Ground-state energy in 5 dimensions of matter with the Gaussian core exp(−2r²)

Identical classical particles lie in 5 dimensions at mean density 1, with the pair energy v(r) = exp(−2r²). Bound e₀, the infimum of the energy per particle e over all periodic configurations, with any cell and any number of particles in it.

Bounds are rounded outwards (lower ones down, upper ones up). Gaps come from the printed bounds, and shares of the slack are rounded so that they add up.

Write v = s + w with s ≥ 0 and ŵ ≥ 0. This Gaussian has v̂(0) = (π/2)^(5/2) = 3.092, more than v(0) = 1, so take w = v and s = 0. Poisson summation gives
e = b + ½ Σ n s(r) + ½ Σ m ŵ(k),
where n is the mean number of partners at distance r, m ≥ 0 is the Bragg intensity at |k| > 0 (1 for each reciprocal vector of a lattice), and transforms use exp(−2πik·x). Both sums are nonnegative, as in Onsager's argument, so e₀ ≥ b = [ŵ(0) − w(0)]/2 ≈ (3.092429 − 1)/2, which rounds down to 1.046214.

The lowest six of 8 crystals, with the nonzero sum taken over all shells and its tail bounded:
crystal | first two r (n) | first two k (m) | ½ Σ m ŵ | e, at most
D₅* | 1.149 (10), 1.284 (32) | 1.231 (40), 1.741 (90) | 0.03495 | 1.08117
D₅ | 1.231 (40), 1.741 (90) | 1.149 (10), 1.284 (32) | 0.03756 | 1.08378
A₅⁺² | 1.176 (20), 1.358 (30) | 1.202 (30), 1.473 (30) | 0.03798 | 1.08420
A₅⁺³ | 1.202 (30), 1.473 (30) | 1.176 (20), 1.358 (30) | 0.03876 | 1.08498
A₅* | 1.092 (12), 1.381 (30) | 1.182 (30), 1.672 (90) | 0.04702 | 1.09324
D₅⁺ | 1.118 (16), 1.414 (40) | 1.118 (16), 1.414 (40) | 0.05503 | 1.10125

The sums can't both be small. For any radial Schwartz function g, Σ n g(r) − Σ m ĝ(k) = ĝ(0) − g(0), so g ≤ s and ĝ ≥ −ŵ give Cohn and Kumar's bound e₀ ≥ b + [ĝ(0) − g(0)]/2. One shell, the same in r and k, satisfies this identity for every cubic in x = πr² times e⁻ˣ if 8x² − 54x + 63 = 0 and n = m = eˣ/((4/5)x − 1). The larger root is x = 5.250, so r = 1.2927 and n = 59.55. A cubic can thus gain at most (59.55/2)(0 + 0.0008106), which rounds up to 0.0242. With x = πr² and y = πk², the transform takes x, x², x³ times e⁻ˣ to 2.5 − y, 8.75 − 7y + y², 39.375 − 47.25y + 13.5y² − y³ times e⁻ʸ. So
g = (−0.158 − 0.0278x + 0.0277x² − 0.00318x³) e⁻ˣ has
ĝ = (−0.1103375 − 0.015845y − 0.01523y² + 0.00318y³) e⁻ʸ.
Interval arithmetic proves both inequalities for this pair, which gains 0.02383125: e₀ ≥ 1.070.

Optimized polynomials, verified in the same way. Gaps are relative to the correlation energy, 0.4650, by which the upper bound undercuts the 1.5462 of uncorrelated particles. The shells (uncertified) are the first with a weight over 0.001 in the relaxed optimum, the cheapest n, m ≥ 0 that obey Poisson's formula to that degree. No configuration need have them.
degree | r (n) | k (m) | lower bound | gap | seconds
3 | 1.293 (59.6) | 1.293 (59.6) | 1.0703 | 2.3% | 0.06
7 | 1.265 (49.9), 1.967 (270) | 1.265 (49.9), 1.967 (270) | 1.07481 | 1.4% | 0.08
11 | 1.262 (48.9), 1.929 (217) | 1.262 (48.9), 1.929 (217) | 1.07533 | 1.3% | 0.1
19 | 1.261 (48.6), 1.915 (199) | 1.261 (48.6), 1.915 (199) | 1.07548 | 1.2% | 0.1
31 | 1.261 (48.6), 1.915 (198) | 1.261 (48.6), 1.915 (198) | 1.07549 | 1.2% | 0.2
So 1.07549 ≤ e₀ ≤ 1.08117.

On the D₅* crystal, the slack n (s − g)/2 or m (ŵ + ĝ)/2 of the last g is shared as 30.3% at r = 1.149, 1.9% at r = 1.284, 26.9% at r = 1.625, 12.0% at k = 1.231, 21.9% at k = 1.741, 3.4% at k = 2.132 and 3.6% farther out.